Bazley's bounds for two particles on a sphere around a magnetic monopole, with Rydberg-dressed repulsion

Two charged particles on a sphere that is pierced evenly by five flux quanta have H = ½(π₁² + π₂²) + V, with V = 300/(1 + r⁶) along the chord r, for unit radius. The π are kinetic momenta, every Landau level is kept, and there is no Zeeman term. E is the lowest level with total angular momentum 0, whose states are spatially antisymmetric.

Bounds are rounded outwards (lower ones down, upper ones up). Gaps come from the printed numbers.

Write the state as f(r) times the free state in the lowest Landau level. On f, H = 5/2 + K + V, and means ⟨…⟩ have the weight r¹¹ on [0, 2]. Here Krᵏ = ¼k(k + 12) rᵏ − k(k + 10) rᵏ⁻², so Kr² = −24 + 7r². ⟨Krᵏ⟩ = 0 gives ⟨r²⟩ = 24/7, ⟨r⁴⟩ = 12, ⟨r⁶⟩ = 128/3, ⟨r⁸⟩ = 768/5 and ⟨r¹⁰⟩ = 6144/11.

K has eigenfunctions f₀ = 1 and f₁ = 1 − (7/24)r², at 0 and 7, and ⟨f₁²⟩ = ⟨1 − (7/12)r² + (49/576)r⁴⟩ = 1 − 2 + 49/48 = 1/48. If P projects on the first n, Schwarz's inequality gives Bazley's V ≥ P(PV⁻¹P)⁻¹P. K plus this smaller operator is an n × n matrix with all other levels untouched, so its levels are lower bounds. V⁻¹ = (1 + r⁶)/300 needs
⟨f₀|1 + r⁶|f₀⟩ = ⟨1 + r⁶⟩ = 1 + 128/3 = 131/3
⟨f₀|1 + r⁶|f₁⟩ = ⟨1 − (7/24)r² + r⁶ − (7/24)r⁸⟩ = 1 − 1 + 128/3 − 224/5 = −32/15
⟨f₁|1 + r⁶|f₁⟩ = ⟨1 − (7/12)r² + (49/576)r⁴ + r⁶ − (7/12)r⁸ + (49/576)r¹⁰⟩ = 1591/2640.
Normalized, V⁻¹ ≈ [[0.1456, −0.04927], [−0.04927, 0.09642]], which is inverted before rounding.
n = 1 gives the level 300/(131/3) ≈ 6.870 < 7, so E − 5/2 ≥ 6.870.
For n = 2, inverting and adding K gives [[8.3068, 4.2443], [4.2443, 19.5394]], with lowest eigenvalue 13.9231 − √(5.6163² + 4.2443²) ≈ 6.883 < 16, so E − 5/2 ≥ 6.883.

Rayleigh–Ritz in the same functions gives upper bounds. Here are the bounds on E − 5/2, with gaps relative to V's shift of this level, about 6.91.
n | lower | upper | gap
1 | 6.870 | 8.764 | 27%
2 | 6.883 | 6.971 | 1.3%
4 | 6.90569 | 6.90582 | 0.0019%
8 | 6.90573315 | 6.90573347 | 4.6×10⁻⁶%
16 | 6.90573334278 | 6.90573334279 | 1.4×10⁻¹⁰%
Altogether 9.40573334278 ≤ E ≤ 9.40573334279.